Magnetization curves of an Ising model on the centred square lattice, with J₁, J₂′ and J₃

The infinite centred square lattice consists of the integer points (x, y), of type A where x + y is even and B where it is odd, with metric R² = x² + y². Each site has a spin σ = ±1, and H = Σ J σᵢσⱼ, counting each pair once, with couplings labelled by symmetry class.

class | R² | example | pairs per site
1 | 1 | (0,0) to (1,0), A–B | 2
2′ | 2 | (1,0) to (0,1), B–B | 1
3 | 4 | (0,0) to (2,0), A–A | 1

Bound the least energy per site E₀ at each magnetization M from 0 to 1, for (J₁, J₂′, J₃) = (1, 1, −1), (3, −1, 1), (8, 3, 2), (10, 1, 1) and (5, 2, 3).

With spatial averages M = ⟨σ⟩ and C = ⟨σᵢσⱼ⟩, the energy per site is E = 2J₁C₁ + J₂′C₂′ + J₃C₃. An inequality that holds in every state of a small cluster can be averaged over all the cluster's symmetry images. That makes it a linear constraint on these moments in any configuration, periodic or not. Below, a, b, c, … are the values on a cluster's sites, in order, and brackets give the classes of their pairs. Coexisting domains of two structures attain the chord between their points (M, E). Kanamori's method proves a chord to be E₀ by writing E minus the chord as a sum of nonnegative terms. Overall M = (M_A + M_B)/2.

For (1, 1, −1), E = 2C₁ + C₂′ − C₃. A search of periodic cells suggests these structures, with moments (M_A, M_B, C₁, C₂′, C₃):
I: σ = −1 on type A and σ = +1 on type B; (−1, 1, −1, 1, 1); M = 0, E = −2
II: σ = −1 only at (1,0), with periods (2,0), (0,2) (4-site √2×√2 cell); (1, 0, 0, −1, 1); M = 1/2, E = −2
III: σ = +1 everywhere; (1, 1, 1, 1, 1); M = 1, E = 2

On the right triangle a (0,0), b (1,0), c (0,1) [types ABB; ab, ac in class 1; bc in 2′], ⟨(a+b+c)²⟩ = 3 + 4C₁ + 2C₂′ ≥ 1, as the sum is odd, so L₁ = 1 + 2C₁ + C₂′ ≥ 0.
Chord I–II is exact, as E + 2 = L₁ + (1 − C₃) ≥ 0.
On (0,0), (1,0) [types AB; in class 1], L₂ = ⟨(1−a)(1−b)⟩ = 1 − M_A − M_B + C₁ ≥ 0.
On (1,0), (0,1) [types BB; in class 2′], L₃ = ⟨(1−a)(1−b)⟩ = 1 − 2M_B + C₂′ ≥ 0.
Chord II–III is exact, as E − (8M − 6) = 2L₂ + L₃ + 2(1 − M_A) + (1 − C₃) ≥ 0.

So in a field, with energy E − hM, M = 1/2 for 0 < h < 8 and M = 1 for h > 8. A linear program at fixed M also bounds E₀, starting from the range that the one-site moments leave each term alone (Fréchet's inequalities). The table gives its bound at the M of I and II as larger clusters are admitted, and the worst gap there, relative to the 5/2 by which II beats a random arrangement with the same M, which has E = 1/2.

M | 0 | 1/2 | gap
each term alone (Fréchet) | −4 | −2 | 80%
plus L on ≤ 3 sites | −2 | −2 | 0

For (3, −1, 1), E = 6C₁ − C₂′ + C₃. The candidates are:
I: M = 0, E = −6
IV: σ = −1 only where x − y ≡ 0 mod 4 (4-site cell); (0, 1, 0, 1, −1); M = 1/2, E = −2
III: M = 1, E = 6

On the straight row a (0,0), b (1,0), c (2,0) [types ABA; ab, bc in 1; ac in 3], (a+b+c)² ≥ 1 gives L₄ = 1 + 2C₁ + C₃ ≥ 0.
Chord I–IV is exact, as E − (8M − 6) = 4L₂ + L₄ + (1 − C₂′) ≥ 0.
On (0,0), (2,0) [types AA; in class 3], L₅ = ⟨(1−a)(1−b)⟩ = 1 − 2M_A + C₃ ≥ 0.
Chord IV–III is exact, as E − (16M − 10) = 6L₂ + L₅ + 2(1 − M_B) + (1 − C₂′) ≥ 0.
So M = 0 for 0 < h < 8, M = 1/2 for 8 < h < 16 and M = 1 for h > 16. At M = 0 the linear program's bound, with Fréchet's inequalities always kept, drops from −6 to −8 without L₄. No other single L matters there.

For (8, 3, 2), E = 16C₁ + 3C₂′ + 2C₃. The candidates are:
I: M = 0, E = −11
V: σ = −1 only where x − y ≡ 0 mod 3 (6-site cell); (1/3, 1/3, −1/3, 1/3, −1/3); M = 1/3, E = −5
II: M = 1/2, E = −1
III: M = 1, E = 21

On a (0,0), b (1,0), c (2,0), d (0,1), e (1,1) [types ABABA], add these lines, whose means follow the arrows:
  −2(a + e) → −4M_A
  −2(b + d) → −4M_B
  2(ab + ad + be + de) → 8C₁
  2bd → 2C₂′
  ac → C₃
  ae − ce → 0, in a further class 2, with R² = 2
Over 2⁵ states the least sum is −5, so L₆ = 5 − 4M_A − 4M_B + 8C₁ + 2C₂′ + C₃ ≥ 0.
Chord I–V is exact, as E − (18M − 11) = 3L₂ + (1/2)L₄ + (3/2)L₆ ≥ 0.
On a (0,0), b (1,0), c (2,0), d (0,1), e (2,1), f (1,2) [types ABABBB], add:
  −3(a + c) → −6M_A
  f − 2(d + e) − 3b → −6M_B
  2(ab + bc) + ad + ce → 6C₁
  bd + be → 2C₂′
  2ac → 2C₃
  de − bf → 0, in a further class 3′, with R² = 4
  ae + cd − (af + cf) → 0, in a further class 4, with R² = 5
Over 2⁶ states the least sum is −6, so L₇ = 3 − 3M_A − 3M_B + 3C₁ + C₂′ + C₃ ≥ 0.
Chord V–II is exact, as E − (24M − 13) = 5L₂ + L₆ + L₇ ≥ 0.
Chord II–III is exact, as E − (44M − 23) = 16L₂ + 3L₃ + 2L₅ + 2(1 − M_A) ≥ 0.
So M = 0 for 0 < h < 18, M = 1/3 for 18 < h < 24, M = 1/2 for 24 < h < 44 and M = 1 for h > 44.

For (10, 1, 1), E = 20C₁ + C₂′ + C₃. The candidates are:
I: M = 0, E = −18
V: M = 1/3, E = −20/3
IV: M = 1/2, E = 0
III: M = 1, E = 22

Chord I–V is exact, as E − (34M − 18) = 15L₂ + (1/2)L₄ + (1/2)L₆ ≥ 0.
Chord V–IV is exact, as E − (40M − 20) = 17L₂ + L₇ ≥ 0.
Chord IV–III is exact, as E − (44M − 22) = 20L₂ + L₃ + L₅ ≥ 0.
So M = 0 for 0 < h < 34, M = 1/3 for 34 < h < 40, M = 1/2 for 40 < h < 44 and M = 1 for h > 44.

For (5, 2, 3), E = 10C₁ + 2C₂′ + 3C₃. The candidates are:
I: M = 0, E = −5
VI: σ = −1 only at (0,0), (1,0), (3,0), (−1,1), (2,1), (1,2), (3,2), (1,3), (0,4), with periods (4,−2), (2,4) (20-site √10×√10 cell); (1/5, 0, −2/5, −1/5, −1/5); M = 1/10, E = −5
V: M = 1/3, E = −11/3
IV: M = 1/2, E = −1
III: M = 1, E = 15

Chord I–VI is exact, as E + 5 = 2L₁ + 3L₄ ≥ 0.
On a (0,0), b (1,0), c (2,0), d (0,1), e (1,1), f (2,1) [types ABABAB], add:
  −(a + c + e) → −3M_A
  −(b + d + f) → −3M_B
  ab + ad + bc + be + cf + de + ef → 7C₁
  bd + bf → 2C₂′
  ac → C₃
Over 2⁶ states the least sum is −4, so L₈ = 4 − 3M_A − 3M_B + 7C₁ + 2C₂′ + C₃ ≥ 0.
On a cluster of 12 sites, optimized weights (not listed), checked on all 2¹² states, give L₉ = 87 − 59M_A − 59M_B + 149C₁ + 42C₂′ + 36C₃ ≥ 0.
Chord VI–V is exact, as E − ((40/7)M − 39/7) = (41/28)L₄ + (1/4)L₈ + (1/28)L₉ ≥ 0.
Chord V–IV is exact, as E − (16M − 9) = 2L₂ + L₄ + 2L₇ ≥ 0.
Chord IV–III is exact, as E − (32M − 17) = 10L₂ + 2L₃ + 3L₅ + 2(1 − M_B) ≥ 0.
So M = 1/10 for 0 < h < 40/7, M = 1/3 for 40/7 < h < 16, M = 1/2 for 16 < h < 32 and M = 1 for h > 32. At M = 1/3 the linear program's bound drops from −11/3 to −13/3 without L₄. No other single L matters there.

The searches whose results were kept took 1 s.